Ground-state bootstrap of an anharmonic well in a magnetic field

A spinless particle of unit mass and charge moves in ℝ², with ħ = 1, in a uniform field B = 1 across the plane. H = ½(p − A)² + V, with A = ½B(−y, x) and
  V = 2x² + 2y² + y⁴ − 0.25xy².
Bound the ground energy E₀ on both sides.

Bounds, including those on V and trial energies, are rounded outwards (lower ones down, upper ones up). Widths and growth factors come from the printed numbers, and keep two significant digits.

Expanded,
  H = 0.5p_x² + 0.5p_y² − 0.5xp_y + 0.5yp_x + y⁴ − 0.25xy² + 2.125x² + 2.125y².
Means are averaged over the symmetry y → −y with complex conjugation. The equations of motion are
  i[H, x] = p_x + 0.5y
  i[H, y] = p_y − 0.5x
  i[H, p_x] = 0.5p_y + 0.25y² − 4.25x
  i[H, p_y] = −0.5p_x − 4y³ + 0.5xy − 4.25y
and stationarity gives
  O = y: ⟨p_y⟩ − 0.5⟨x⟩ = 0
  O = p_x: 0.5⟨p_y⟩ + 0.25⟨y²⟩ − 4.25⟨x⟩ = 0
  O = xy: ⟨xp_y⟩ + ⟨yp_x⟩ − 0.5⟨x²⟩ + 0.5⟨y²⟩ = 0
  O = xp_x: ⟨p_x²⟩ + 0.5⟨xp_y⟩ + 0.5⟨yp_x⟩ + 0.25⟨xy²⟩ − 4.25⟨x²⟩ = 0
  O = yp_y: ⟨p_y²⟩ − 0.5⟨xp_y⟩ − 0.5⟨yp_x⟩ − 4⟨y⁴⟩ + 0.5⟨xy²⟩ − 4.25⟨y²⟩ = 0
No operator lowers the ground energy, so ⟨O†[H, O]⟩ ≥ 0:
  O = x − iy: −⟨xp_y⟩ + ⟨yp_x⟩ + 0.5⟨x²⟩ + 0.5⟨y²⟩ + 1 ≥ 0
  O = p_x + ip_y: −0.5⟨p_x²⟩ − 0.5⟨p_y²⟩ − 4⟨y³p_x⟩ + 0.5⟨xyp_x⟩ − 0.25⟨y²p_y⟩ + 4.25⟨xp_y⟩ − 4.25⟨yp_x⟩ + 6⟨y²⟩ − 0.25⟨x⟩ + 4.25 ≥ 0
  O = p_x − ip_y: 0.5⟨p_x²⟩ + 0.5⟨p_y²⟩ + 4⟨y³p_x⟩ − 0.5⟨xyp_x⟩ + 0.25⟨y²p_y⟩ − 4.25⟨xp_y⟩ + 4.25⟨yp_x⟩ + 6⟨y²⟩ − 0.25⟨x⟩ + 4.25 ≥ 0
  O = p_x − ix: −⟨p_x²⟩ + 0.5⟨xp_y⟩ − 0.5⟨yp_x⟩ + 0.25⟨xy²⟩ − 4.25⟨x²⟩ + 2.625 ≥ 0
  O = p_y − iy: −⟨p_y²⟩ + 0.5⟨xp_y⟩ − 0.5⟨yp_x⟩ − 4⟨y⁴⟩ + 0.5⟨xy²⟩ + 1.75⟨y²⟩ − 0.25⟨x⟩ + 2.625 ≥ 0
Products of x and p are Weyl-ordered.

The lowest Landau level and V ≥ −0.001, which a sum of squares proves, give E₀ ≥ 0.499. With mixed moments, H equals 2.1 + v†Gv, where the positive pivots of G's Gaussian elimination show that it is a sum of squares:
  v = (p_y, ip_x, y², x, iy, 1), G = [0.5, −0.116, 0, −0.25, −1.13, 0; −0.116, 0.5, −0.061, 1.03, 0.25, 0; 0, −0.061, 1, −0.125, 0.001, −0.219; −0.25, 1.03, −0.125, 2.125, 0.542, 0; −1.13, 0.25, 0.001, 0.542, 2.563, 0; 0, 0, −0.219, 0, 0, 0.06], pivots ≈ 0.50, 0.47, 0.99, 0.0029, 0.0075, 0.012
So E₀ ≥ 2.1.

By themselves, squares O†O with O above weight 2 add nothing, since their leading terms can't cancel. They count in the rows that impose both ⟨O†O⟩ ≥ 0 and ⟨O†[H, O]⟩ ≥ 0. The weights are 1 for y and 2 for x and each momentum. The table has the least and greatest ⟨H⟩ that the constraints allow, for all O up to a weight, from exactly checked semidefinite duals. The width between them is relative to E₀ − min V ≈ 2.20.

constraints | free moments | lower | upper | width | seconds
squares only | 11 | 2.114 | none | — | 0.009
both, weight 2 | 5 | 2.114 | 2.32 | 0.094 | 0.02
both, weight 3 | 11 | 2.19610 | 2.1998 | 0.0017 | 0.04
both, weight 4 | 19 | 2.19634233 | 2.19634244 | 5.0×10⁻⁸ | 0.09

A trial state with 46 oscillator states a mode gives E₀ ≤ 2.19634242. With constraints left out at weight 3, each bound's distance from the opposite end of the best interval, [2.19634233, 2.19634242], grows by the factor in brackets:

restriction | lower | upper
momenta appear in no product | 2.1951 (×5.1) | 2.32 (×36)
no O above weight 2 mixes variables | 2.19586 (×2.0) | 2.228 (×9.2)
⟨O†[H, O]⟩ ≥ 0 only to weight 2, stationarity kept | 2.114 (×340) | 2.32 (×36)
⟨O†O⟩ only to weight 2 | 2.1943 (×8.4) | 2.224 (×8.0)

With ⟨H⟩ at most the trial state's energy, the constraints bound other means, beside uncertified values.

mean of | certified at weight 3 | an optimum with squares only
L = xp_y − yp_x | [0.002818, 0.002887] | 0.00066
x² + y² | [0.44004, 0.44035] | 0.46
x | [0.01223, 0.01226] | 0.014
x² − y² | [0.04809, 0.04841] | 0.023

The trial states (x + iy)ᵐ exp(−(x² + y²)/4v) have energies
  m = 0: 0.25/v + 4.25v + 3v² ≤ 2.216 at v = 0.21
  m = 1: 0.5/v − 0.5 + 8.5v + 9v² ≤ 4.060 at v = 0.2
At B = 0, weight 3 and a trial state put the ground energy in [2.14118, 2.14144], so the diamagnetic shift is in [0.054902, 0.055163]. In other fields, at weight 3:

B | E₀ | ⟨xp_y − yp_x⟩
0.5 | [2.1550, 2.1588] | [0.0014, 0.0017]
1.5 | [2.2630, 2.2667] | [0.0039, 0.0048]
2 | [2.3539, 2.3575] | [0.0048, 0.0061]